Sharing the kinetic energy among the terms of the potential −1/√r + r + r³

In the continuum in three dimensions, H = −∇² + V(r) (ħ = 1, mass ½), with V(r) = −1/√r + r + r³. Bound the lowest level E for ℓ = 0, ℓ = 1 and ℓ = 3 by splitting H into three one-term problems. Errors, in brackets, are relative to the kinetic energy.

Bounds are rounded outwards (lower ones down, upper ones up), and the scaled levels ε are rounded down. Errors come from the printed numbers.

Give each term a share x of T = −∇². The lowest level of a sum is at least the sum of the lowest levels, which by scaling are ε/x^(1/3) for −1/√r, x^(1/3) ε for r and x^(3/5) ε for r³. Each ε is the level for coefficients of unit size. It depends on λ, where the centrifugal term is (λ² − ¼)/r². Validated node counts bound ε from below. The best shares make ⟨T⟩ equal in the pieces' own ground states. Next, λ²/r² can have its own shares y, so that a piece's kinetic part is proportional to x(−d²/dr² − 1/(4r²)) + yλ²/r², and its own λ is λ√(y/x). The best y make the pieces agree on ⟨1/r²⟩ too. Moments are uncertified, as is a piece's slack, which is its energy in the true state minus its lowest level. Errors are measured from the middle of the true level's interval.

For ℓ = 0, λ = 0.5, and the true level has 3.25532 < E < 3.25533, ⟨T⟩ ≈ 2.40 and ⟨1/r²⟩ ≈ 3.24. With ε = −0.438042, 2.3381 and 3.45056, equal shares give −0.632 + 1.621 + 1.785, or E ≥ 2.77 (20%), and ⟨T⟩ ≈ 0.632, 1.62 and 3.21. Shares 0.123, 0.185 and 0.692 give −0.8808 + 1.3323 + 2.7666, or E ≥ 3.218 (1.6%), with ⟨T⟩ ≈ 2.39, 2.40 and 2.40, and ⟨1/r²⟩ ≈ 4.23, 3.46 and 3.02. With both kinds of share:
term | x | y | own λ | ε | level | ⟨1/r²⟩ | share of slack
−1/√r | 0.082 | 0.197 | 0.77499 | −0.378679 | −0.8716 | 3.27 | 61%
r | 0.17 | 0.209 | 0.55439 | 2.39891 | 1.3289 | 3.27 | 19%
r³ | 0.748 | 0.594 | 0.44557 | 3.30904 | 2.7800 | 3.27 | 20%
This sums to E ≥ 3.237 (0.76%), so y removes 51% of the error. The radial function exp(−½(r/b)²) has ⟨H⟩ ≈ 1.5/b² − 1.022766/√b + 1.12838b + 2.25676b³. At b = 0.79 that is 2.40346 − 1.15070 + 0.89142 + 1.11267, so E ≤ 3.2569 (0.066%).

For ℓ = 1, λ = 1.5, and the true level has 6.454973 < E < 6.454974, ⟨T⟩ ≈ 4.07 and ⟨1/r²⟩ ≈ 1.07. With ε = −0.286611, 3.36125 and 6.19185, equal shares give −0.413 + 2.331 + 3.203, or E ≥ 5.12 (33%), and ⟨T⟩ ≈ 0.413, 2.33 and 5.77. Shares 0.06, 0.144 and 0.796 give −0.7321 + 1.7618 + 5.3997, or E ≥ 6.429 (0.64%), with ⟨T⟩ ≈ 4.07, 4.08 and 4.07, and ⟨1/r²⟩ ≈ 1.28, 1.14 and 1.04. With both kinds of share:
term | x | y | own λ | ε | level | ⟨1/r²⟩
−1/√r | 0.029 | 0.08 | 2.4914 | −0.221916 | −0.72231 | 1.07
r | 0.12 | 0.163 | 1.7482 | 3.59133 | 1.77140 | 1.07
r³ | 0.851 | 0.757 | 1.4147 | 5.94878 | 5.39990 | 1.07
This sums to E ≥ 6.4489 (0.15%), so y removes 77% of the error. The radial function r exp(−½(r/b)^2.1) has ⟨H⟩ ≈ 2.762372/b² − 0.8713371/√b + 1.434636b + 3.869888b³. At b = 0.824 that is 4.068438 − 0.959893 + 1.182140 + 2.165110, so E ≤ 6.45580 (0.020%).

For ℓ = 3, λ = 3.5, and the true level has 13.06067 < E < 13.06068, ⟨T⟩ ≈ 7.78 and ⟨1/r²⟩ ≈ 0.486. With ε = −0.184006, 5.05092 and 12.2734, equal shares give −0.265 + 3.502 + 6.349, or E ≥ 9.58 (45%), and ⟨T⟩ ≈ 0.265, 3.50 and 11.4. Shares 0.0265, 0.101 and 0.8725 give −0.6172 + 2.3522 + 11.3090, or E ≥ 13.044 (0.21%), with ⟨T⟩ ≈ 7.76, 7.76 and 7.78, and ⟨1/r²⟩ ≈ 0.539, 0.507 and 0.482. With both kinds of share:
term | x | y | own λ | ε | level | ⟨1/r²⟩
−1/√r | 0.01 | 0.0311 | 6.1723 | −0.131816 | −0.61184 | 0.487
r | 0.073 | 0.11 | 4.2964 | 5.64704 | 2.36009 | 0.485
r³ | 0.917 | 0.8589 | 3.3873 | 11.914 | 11.31043 | 0.486
This sums to E ≥ 13.0586 (0.027%), so y removes 88% of the error. The radial function r³ exp(−½(r/b)^2.2) has ⟨H⟩ ≈ 5.6917/b² − 0.752789/√b + 1.84045b + 7.22592b³. At b = 0.855 that is 7.78592 − 0.81412 + 1.57358 + 4.51639, so E ≤ 13.0618 (0.014%).